A moment bootstrap for the extended Hubbard model of poly(1,3-cyclobutadienylene oxide)

An infinite chain of C4H2O units is modelled by one π orbital on each of the sites A, B, C, D (carbon); E (two-coordinate oxygen). Each cell's bonds, with the far end's cell offset in brackets, are of two types:
  α: A–B, A–D, B–C, C–D, with t = 2.4
  β: C–E, E–A(1), with t = 1.8
Coordination numbers are 3 for A and C, and 2 for B, D and E.

  H = Σ_bonds [−t T_ij + V q_i q_j] + Σ_sites [(U/2) q_i² + ε q_i],

with T_ij = Σ_σ (c†_iσ c_jσ + h.c.) and q_i = n_i − Z_i. Here V = 5 and U = 11; ε = 0, Z = 1 on A, B, C and D; ε = −2, Z = 2 on E. Energies are in eV. There are n = 6/5 electrons per site, or 6 per cell, and e is the ground-state energy per site. Which families of operators raise the lower bound on e most?

Bounds on e are rounded outwards (lower ones down, upper ones up). Gaps and percentages come from the rounded bounds.

For any operators O_a, the matrix ⟨O_a† O_b⟩ is positive semidefinite. The expectation values (moments) of a ground state averaged over the symmetries of H obey this. So the least energy of all symmetric moments that do, and that have the given density, is a lower bound, which a sum of squares certifies. Sites are named by position, so B1 is site B of cell 1. The equations of motion
  [c↑(A1), H] = −1.8 c↑(E0) + 11(n↓(A1) − ½) c↑(A1) − 2.4 [c↑(B1) + c↑(D1)] + 5 [q(E0) + q(B1) + q(D1)] c↑(A1),
  [c↑(B0), H] = −2.4 [c↑(A0) + c↑(C0)] + 11(n↓(B0) − ½) c↑(B0) + 5 [q(A0) + q(C0)] c↑(B0),
  [c↑(E0), H] = −1.8 [c↑(C0) + c↑(A1)] − 13 c↑(E0) + 11(n↓(E0) − ½) c↑(E0) + 5 [q(C0) + q(A1)] c↑(E0)
suggest which O to try.

Positive density matrices on single bonds, kept throughout, give e ≥ −3.8982. At that optimum the amplitudes g = ⟨c†_i↑ c_j↑⟩ around site A have Σg² = 2 × 0.4808² + 0.1730² ≈ 0.492, above Pauli's limit ⟨n↑⟩(1 − ⟨n↑⟩) = 0.501 × 0.499 ≈ 0.250. Operators are taken from windows: those of radius 0 to 3, counted in bonds, around the sites C0 E0 hold 2, 5, 8 and 10 sites. Taking as O every c_i and c†_i in the largest window gives −2.2007. That optimum has Σg² = 2 × 0.2459² + 0.1657² ≈ 0.148. The site is empty, spin up, spin down or doubly occupied with probabilities 0.059, 0.382, 0.382 and 0.177, for which Cauchy–Schwarz allows 0.382(√0.059 + √0.177)² ≈ 0.168. Adding b_iσ = (2n_i,−σ − 1)c_iσ gives −2.1178. With windows of radius 0, 1, 2 and 3 this bound is −3.8982, −2.7192, −2.1457 and −2.1178.

Upper bounds come from trial states. Uncorrelated sites, filled at random so as to minimize just the on-site terms, have energy 0. A Hartree–Fock state in a doubled cell (local spins up to 0.38, hardly any net spin) gives e ≤ −1.2142. Matrix-product states of bond dimension 16 and 40 give e ≤ −1.3638 and −1.3642. A gap is the distance from a lower bound to −1.3642, relative to the energy 1.3642 gained over the uncorrelated sites.

Each round now tries every remaining family and keeps the best. One-site operators fill the window of radius 3, and the others that of radius 2, which has 8 bonds. Here a pair i, j is a bond; a triple i, j, k is any three connected sites; l is two bonds from i; ñ_i = n_i − 1; S is the spin. Adjoints and all spin components are included. The 4-site ρ is the density matrix of the sites B0 C0 D0 E0. A ground state also has ⟨[H, O]⟩ = 0, which is tried for number-conserving O of low degree whose equation needs no new moments. Trials above a size limit were skipped. Each entry is the rise of the rounded lower bound, in percent of the distance 0.7536 from −2.1178 to the upper bound, and 0 stands for anything under 0.05.
family | new moments at first | round 1 | round 2 | round 3 | round 4
{n_i, n_i², S_i, c†_i c_j} | 171 | 37.3 | 4.3 | 1.6 | not tried
{c_i c_i, c_i c_j} | 59 | 0 | 0 | 1.5 | not tried
ñ_i c_j | 125 | 50.9 | kept | kept | kept
S_i c_j | 152 | 10.9 | 12.1 | 12.5 | kept
c†_i c_j c_j | 124 | 0.3 | 6.3 | 4.7 | not tried
ñ_i ñ_j | 16 | 0 | 0 | 0 | 0
S_i b_j | 152 | 7.7 | 8.5 | not tried | not tried
c†_i c_j c_k | 802 | 2.7 | 30.6 | kept | kept
c_i c_j c_k | 142 | 0 | 0 | 4.1 | not tried
ñ_i c_l | 128 | 1.4 | 29.4 | 9.6 | not tried
S_i c_l | 152 | 3.1 | 4.8 | not tried | not tried
4-site ρ | 491 | 50.6 | 27.5 | 8.4 | not tried
⟨[H, O]⟩ = 0 | 0 | no equations | 1.6 | 3.5 | 0.7
Once ñ_i c_j is in, the gain from ñ_i c_l grows from 1.4% to 29.4%. Once ñ_i c_j is in, the gain from c†_i c_j c_k grows from 2.7% to 30.6%. Most of what {n_i, n_i², S_i, c†_i c_j} offered in round 1 is also supplied by ñ_i c_j.

In the ladder each row adds to those above it. The last columns are some uncertified means at one optimum. Sums and limits use their unrounded values.
added | moments | largest matrix | seconds for this solve alone | lower bound | gap | q_i² on A and C | q_i² on B and D | T_ij on α | q_i q_j on α | q_i q_j on β | Σg² | its Cauchy–Schwarz limit
bonds only | 26 | 4 | <0.1 | −3.8982 | 186% | 0.461 | 0.467 | 1.923 | −0.429 | −0.122 | 0.492 | 0.248
c_i | 41 | 10 | <0.1 | −2.2007 | 61% | 0.236 | 0.147 | 0.983 | −0.147 | −0.177 | 0.148 | 0.168
b_i | 79 | 20 | 0.1 | −2.1178 | 55% | 0.369 | 0.250 | 0.983 | −0.248 | −0.237 | 0.150 | 0.228
ñ_i c_j | 204 | 36 | 0.2 | −1.7344 | 27% | 0.374 | 0.288 | 0.933 | −0.239 | −0.185 | 0.129 | 0.225
c†_i c_j c_k | 1189 | 96 | 9 | −1.5037 | 10% | 0.323 | 0.257 | 0.889 | −0.173 | −0.142 | 0.117 | 0.208
S_i c_j | 1584 | 112 | 15 | −1.4094 | 3.3% | 0.289 | 0.234 | 0.863 | −0.143 | −0.107 | 0.108 | 0.197
⟨[H, O]⟩ = 0 | 1584 | 112 | 16 | −1.4039 | 2.9% | 0.284 | 0.233 | 0.873 | −0.137 | −0.092 | 0.109 | 0.196
A spin with three neighbours has Σ_j S_i·S_j ≥ −1.25. In the row 'bonds only', site A holds a spin with probability 0.539, which allows −0.674, yet the sum is −0.765. The later rows respect this to 0.01 at that site.

From the bound −1.4039 after round 4, leaving out ñ_i c_j costs 0.5731; c_i costs 0.3005; b_i costs 0.2443; c†_i c_j c_k costs 0.2373; S_i c_j costs 0.0735; ⟨[H, O]⟩ = 0 costs 0.0055.

The gap 0.0397 of the best bound splits among the terms of H by the difference of their uncertified means:
term | coefficient per site | mean in the bound | in the best trial state | part of the gap
q_i² on A and C | 2.2 | 0.2841 | 0.2159 | −0.1500
q_i² on B and D | 2.2 | 0.2326 | 0.1863 | −0.1019
q_i² on E | 1.1 | 0.1409 | 0.0789 | −0.0682
q_i on E | −0.4 | −0.1384 | −0.0775 | −0.0244
T_ij on α bonds | −1.92 | 0.8734 | 0.8684 | 0.0096
q_i q_j on α bonds | 4 | −0.1375 | −0.0882 | 0.1972
T_ij on β bonds | −0.72 | 0.4721 | 0.3754 | 0.0696
q_i q_j on β bonds | 2 | −0.0921 | −0.0382 | 0.1078

Result: −1.4039 ≤ e ≤ −1.3642 eV, a gap of 2.9%. The best mean-field energy found, −1.2142, is too high by 0.1500 to 0.1897.